A strict-correlation bound on the ground state of five electrons hopping on 10 sites of a simple cubic lattice

A finite lattice model has five spin-polarized electrons, at most one per site. The sites are A (0,0,0), B (0,1,0), C (0,0,1), D (1,0,1), E (0,1,1), F (1,1,1), G (0,2,1), H (1,0,2), J (0,1,2), K (0,2,2). The Coulomb pair energy 100/r is rounded to w = 100, 71, 58, 50, 45, 41, 35 at squared distances r² = 1, 2, 3, 4, 5, 6, 8. With n_i counting the particles on site i, the Hamiltonian is Ĥ = T + W, where W is the total repulsion and T hops with amplitude −t = −30 along the bonds AB, AC, BE, CD, CE, DF, DH, EF, EG, EJ, GK, JK. E₀ is its lowest eigenvalue.

Bounds are rounded outwards (lower ones down, upper ones up). Gaps come from the printed numbers.

The pair energies are
    B   C   D   E   F   G   H   J   K
A 100 100  71  71  58  45  45  45  35
B      71  58 100  71  71  41  50  45
C         100 100  71  50  71  71  45
D              71 100  45 100  58  41
E                 100 100  58 100  71
F                      71  71  71  58
G                          41  71 100
H                              71  45
J                                 100

Upper bounds. Without hopping, a best configuration (list of occupied sites) is ABGHK, with repulsion 100 + 45 + 45 + 35 + 71 + 41 + 45 + 41 + 100 + 45 = 568, so E₀ ≤ 568. A trial vector from diagonalizing 252 states gives E₀ ≤ 449.81, with ⟨n⟩ = A 0.68, B 0.40, C 0.28, D 0.42, E 0.23, F 0.37, G 0.70, H 0.93, J 0.27, K 0.73 (rounding makes them total 5.01). Gaps are relative to the 118.19 that hopping gains.

Lower bounds. For any potential u, Ĥ = (T + Σ u_i n_i) + (W − Σ u_i n_i). The first part describes free fermions, and is at least the sum of its lowest filled levels, which are rounded down here. The second is classical, and is at least its minimum over the 252 configurations.
1. Take u = 0. The filled levels sum to −83.00 − 49.34 − 36.02 − 13.46 + 0.00 = −181.82. The classical minimum is 568, at ABGHK (tied with ADGHK). So E₀ ≥ 386.18 (gap 54%).
2. Take the mean field of the trial occupations, Σ_{j≠i} w_ij ⟨n_j⟩, rounded and shifted: u = (18, 67, 112, 94, 157, 101, 42, 0, 104, 19). The filled levels sum to −13.50 − 9.84 − 3.69 + 50.64 + 61.73 = 85.34. The classical minimum is 645 − 419 = 226, at BCDGJ. So E₀ ≥ 311.34 (gap 117%).
3. Maximize over u, which is Kohn–Sham theory with the strictly correlated functional, and round: u = (16.5, 26.5, 43, 34.5, 73, 35.5, 26.5, 0.5, 26.5, 0). The filled levels sum to −46.07 − 30.50 − 16.88 + 10.88 + 26.44 = −56.13. The classical minimum is 614 − 130.5 = 483.5, at ABDGJ (tied with ABGHJ, ADEHK, AFGHJ, BCFHK and BCGHK). So E₀ ≥ 427.37 (gap 19%).

Before u is rounded, mixtures of the free ground states and of the classical minima share one density, A 0.63, B 0.55, C 0.37, D 0.43, E 0.31, F 0.46, G 0.37, H 0.88, J 0.32, K 0.68 (uncertified). The gap of 22.44 has two sources: the trial vector lies 5.80 above step 3's sum of levels and 16.64 above its classical minimum. Eight of the vector's likeliest configurations are
configuration | repulsion W | Σu | W − Σu above its minimum | probability
ADGHK | 568 | 78 | 6.5 | 0.105
AFGHK | 569 | 79 | 6.5 | 0.094
ACGHK | 577 | 86.5 | 7 | 0.059
BDGHK | 587 | 88 | 15.5 | 0.047
AFGHJ | 589 | 105.5 | 0 | 0.047
BCGHK | 580 | 96.5 | 0 | 0.044
ADGHJ | 592 | 104.5 | 4 | 0.043
ADEHK | 608 | 124.5 | 0 | 0.042

Changing the hopping, with u optimized anew and each gap relative to that hopping's gain:
t | E₀ ≥, with u = 0 | E₀ ≥, best u | E₀ ≤ | gap
2 | 555.8 | 564.74 | 565.63 | 38%
5 | 537.7 | 555.50 | 558.81 | 36%
20 | 446.8 | 483.35 | 499.32 | 23%
30 | 386.1 | 427.37 | 449.81 | 19%
50 | 265.0 | 312.44 | 341.65 | 13%
200 | −644.0 | −586.99 | −547.45 | 3.5%